Quantum Max Cut on a triangle-free graph with 8 vertices and 10 edges

On 8 qubits, hᵢⱼ = (1 − SWAPᵢⱼ)/2 projects on a singlet. Bound the top eigenvalue λ of Σ hᵢⱼ over the 10 edges 1–2, 1–5, 2–3, 3–4, 3–6, 3–8, 4–5, 5–6, 5–7, 7–8.

Bounds are rounded outwards (lower ones down, upper ones up). Percentages come from the printed bounds, and the share of λ that the matching achieves is rounded down.

Any state's score bounds λ from below. A maximum cut, {1,2,4,6,7,8} | {3,5}, misses 1–2, 7–8, and scores 8/2 as a product state. Singlets on the matching 1–2, 3–6, 4–5, 7–8 leave 1/4 on the other edges, and score 4 + 6/4 = 5.5.

From above, a star of d edges has Σh ≤ (d+1)/2, so the positive parts of 2⟨h⟩ − 1 form a fractional matching. Its dual, yᵢ + yⱼ ≥ 1 with y = 1 on {2,3,5,8} (0 elsewhere), gives λ ≤ (10 + 4)/2 = 7.

Squares of Hermitian operators are nonnegative, and expand by h² = h and {hᵢⱼ, hᵢₖ} = (hᵢⱼ + hᵢₖ − hⱼₖ)/2. Images are under the 8 symmetries generated by (4 6), (1 2)(3 5)(7 8) and (1 7)(2 8).
  (6 − 5h₁₂ − 3h₁₅)² = 36 − 27.5h₁₂ − 19.5h₁₅ − 7.5h₂₅, weight 5, 4 images
  (10 − 3(h₁₅ + h₅₇) − 5(h₄₅ + h₅₆))² = 100 − 31.5(h₁₅ + h₅₇) − 47.5(h₄₅ + h₅₆) − 7.5(h₁₄ + h₁₆ + h₄₇ + h₆₇) − 4.5h₁₇ − 12.5h₄₆, weight 6, 2 images
The weighted sum is ≥ 0, with constant 4×5×36 + 2×6×100 = 1920. Dropping non-edges, each coefficient of −h should reach 286:
  1–2, 7–8: 2×5×27.5 = 275, short by 11 each
  1–5, 2–3, 3–8, 5–7: 5×19.5 + 6×31.5 = 286.5
  3–4, 3–6, 4–5, 5–6: 6×47.5 = 285, short by 1 each
Since h ≤ 1, λ ≤ (1920 + 26)/286 < 6.8042.

Diagonalization certifies 6.17417 ≤ λ ≤ 6.17418. Measured from the lower end, the stars are 13% off and these squares 10%. At level k of a hierarchy, a semidefinite program finds the best sum of squares of degree-k polynomials in Paulis or swaps:
  Pauli level 1 (9 moments): λ ≤ 8.5677, 39% off
  swap level 1 (54 moments): λ ≤ 6.2392, 1.1% off
  Pauli level 2 (54 moments): λ ≤ 6.1876, 0.22% off
  swap level 1 plus products of two edges (101 moments, 0.1 s): λ ≤ 6.17418, <0.001% off

Uncertified ⟨h⟩ at swap level 1 (in brackets, the top eigenstate), for one edge of each symmetry class: 0.91 (0.97) on 1–2, 0.42 (0.34) on 1–5, 0.68 (0.72) on 3–4. The relaxation puts 7.508 on the 21 pairs within {1…5,7,8}, where a total spin ≥ 1/2 allows (7 − 1)(7 + 3)/8 = 7.5. That constraint with its symmetry images gains almost nothing.

Total spin 4 scores 0. For each lower total spin S, the top eigenvalue, and its bound from swap level 1 with ⟨hS²⟩ = S(S+1)⟨h⟩ imposed:
  S = 3, irrep [7,1], dimension 8 − 1 = 7: x/2 ≈ 2.781, where x² − 7x + 8 = 0; bound 2.781
  S = 2, irrep [6,2], dimension 28 − 8 = 20: x/2 ≈ 5.080, where x⁴ − 22x³ + 163x² − 478x + 448 = 0; bound 5.113
  S = 1, irrep [5,3], dimension 56 − 28 = 28: 5.812; bound 5.937
  S = 0, irrep [4,4], dimension 70 − 56 = 14: x/2 ≈ 6.174, where x⁴ − 31x³ + 340x² − 1552x + 2440 = 0; bound 6.191
Only S = 0 has a bound reaching λ.

By the printed squares alone, the matching achieves 5.5/6.8042 ≥ 80.8% of λ.